Contact forces on a line: energy bounds for AAAABB with masses 1 : 6

Particles on a continuous line, at zero total momentum, have H = Σpᵢ²/2mᵢ − Σgᵢⱼ δ(xᵢ − xⱼ), with ħ = 1, masses m_A = 1 and m_B = 6, and couplings g_AA = 3, g_AB = 2 and g_BB = 3. Like particles are bosons. Bound the bottom E of the spectrum of AAAABB, and test its stability.

Bounds given as decimals are rounded outwards (lower ones down, upper ones up), and decimal values of ε down. Percentages come from the printed numbers.

Pairs. If the kinetic energy is shared out as Σaᵢⱼpᵢⱼ², with pᵢⱼ conjugate to xᵢ − xⱼ, each attractive pair contributes at least −g²/4a. With μ the reduced mass, the naive a = 1/(10μ) drops the pairs' overall motion, and Hall and Post's a = (mᵢ + mⱼ)/(2μΣm) does not. Their optimized version also mixes spectators' momenta into each pᵢⱼ (particles are numbered alphabetically). Percentages are gaps to the best upper bound, relative to its size.
The attractive pairs AA, AB and BB get a = (1/5, 7/60, 1/30) and E ≥ 6 × (−45/4) + 8 × (−60/7) − 135/2 = −1425/7 (135%), or a = (1/8, 49/192, 1/8) and E ≥ 6 × (−18) + 8 × (−192/49) − 18 = −7710/49 (81%). With p₁₂ = (p₁ − p₂)/2, p₁₅ = (p₁ − p₅)/2 − (6/23)(p₂ + p₃ + p₄) − (8/23)p₆ and p₅₆ = (p₅ − p₆)/2, the shares can be a = (0.30670, 0.16694, 0.13573), rounded down, and E ≥ −108.52 (25%).

Orderings. Cut space into the orderings of the particles, and split each contact's g into shares y and y′ for the two orderings that meet there. In one ordering, give the particles numbers u that step up by y from left to right. Completing the squares |∂ᵢΨ + 2mᵢuᵢΨ|², with Σmu shifted to 0, absorbs those shares and leaves the energy ε = −2[Σmu² − (Σmu)²/Σm], so E ≥ min ε. One choice is y = g/2. Another is Barta's, 2mᵢuᵢ = −∂ᵢ ln ψ for ψ = exp(−Σκᵢⱼ|xᵢ − xⱼ|) with κ = μg, and then ε is ψ's local energy. Mirror images are counted together.
Here κ = 3/2 (AA), 12/7 (AB) and 9 (BB).
ordering | ε for y = g/2 | 2mu from ψ | its ε
AAAABB | −132 | −111/14, −69/14, −27/14, 15/14, −15/7, 111/7 | −3300/49
AAABAB | −2967/32 | −111/14, −69/14, −27/14, −39/7, 9/2, 111/7 | −3876/49
AAABBA | −84 | −111/14, −69/14, −27/14, −39/7, 87/7, 111/14 | −4524/49
AABAAB | −967/8 | −111/14, −69/14, −9, 3/2, 9/2, 111/7 | −4044/49
AABABA | −2015/32 | −111/14, −69/14, −9, 3/2, 87/7, 111/14 | −4692/49
AABBAA | −68 | −111/14, −69/14, −9, 9, 69/14, 111/14 | −4932/49
ABAAAB | −5823/32 | −111/14, −87/7, −3/2, 3/2, 9/2, 111/7 | −3804/49
ABAABA | −106 | −111/14, −87/7, −3/2, 3/2, 87/7, 111/14 | −636/7
BAAAAB | −276 | −111/7, −9/2, −3/2, 3/2, 9/2, 111/7 | −3156/49
Halving is limited by BAAAAB, where u = (0, 1, 5/2, 4, 11/2, 13/2) and E ≥ −2[307 − 52²/16] = −276 (218%). Barta's choice is limited by AABBAA, and gives E ≥ −4932/49 (16%).

Best shares. Maximizing min ε, with y + y′ ≥ g at each contact, is a convex problem, whose solution is rounded here. The last column compares its multipliers with the orderings' probabilities in the best one-term trial state, each rounded so that they add up to 1.
ordering | y | ε | probability
AAAABB | 1.5, 1.5, 1.5, −0.08, 1.5 | −87.16 | 0.118 / 0.147
AAABAB | 1.5, 1.5, 0.85, 2.08, −0.22 | −87.52 | 0.098 / 0.112
AAABBA | 1.5, 1.5, 0.68, 1.5, 2.22 | −87.42 | 0.260 / 0.248
AABAAB | 1.5, 1.74, 1.15, 1.5, −0.35 | −87.32 | 0.071 / 0.077
AABABA | 1.5, 1.59, 1.32, 0.56, 2.35 | −87.39 | 0.187 / 0.169
AABBAA | 1.5, 1.44, 1.5, 1.44, 1.5 | −87.15 | 0.161 / 0.137
ABAAAB | 2.61, 0.26, 1.5, 1.5, −0.48 | −87.15 | 0.042 / 0.047
ABAABA | 2.48, 0.41, 1.5, 0.41, 2.48 | −87.55 | 0.055 / 0.052
BAAAAB | −0.61, 1.5, 1.5, 1.5, −0.61 | −87.06 | 0.008 / 0.011
So E ≥ −87.55, and with six decimals in y, E ≥ −87.34 (0.65%, 0.1 s).

Upper bounds. The state exp(−Σ c × gap between neighbours) is continuous if each rate c depends only on the two groups that the gap separates, and an ordering then has weight Π1/c, as does its mirror image.
Barta's ψ has c = 111/14 (A|AAABB), 111/7 (B|AAAAB), 90/7 (AA|AABB), 285/14 (AB|AAAB), 96/7 (BB|AAAA), 207/14 (AAA|ABB) and 153/7 (AAB|AAB), and the weighted mean of its ε gives E ≤ −86.09. Rates (7.7, 17, 13, 21, 16, 15, 22) give −86.43, and a sum of six such terms gives −86.78 (5.0 s).

Result. The same method bounds the fragments, whose energies are the break-up thresholds. For the whole cluster, −87.34 ≤ E ≤ −86.78. The thresholds obey E(AAABB) ≥ −54.49, E(AAAAB) ≥ −41.93, E(AAAA) + E(BB) ≥ −36.00 and E(AABB) + E(AA) ≥ −34.96, and the rest are no lower than the last, so AAAABB is stable by at least 32.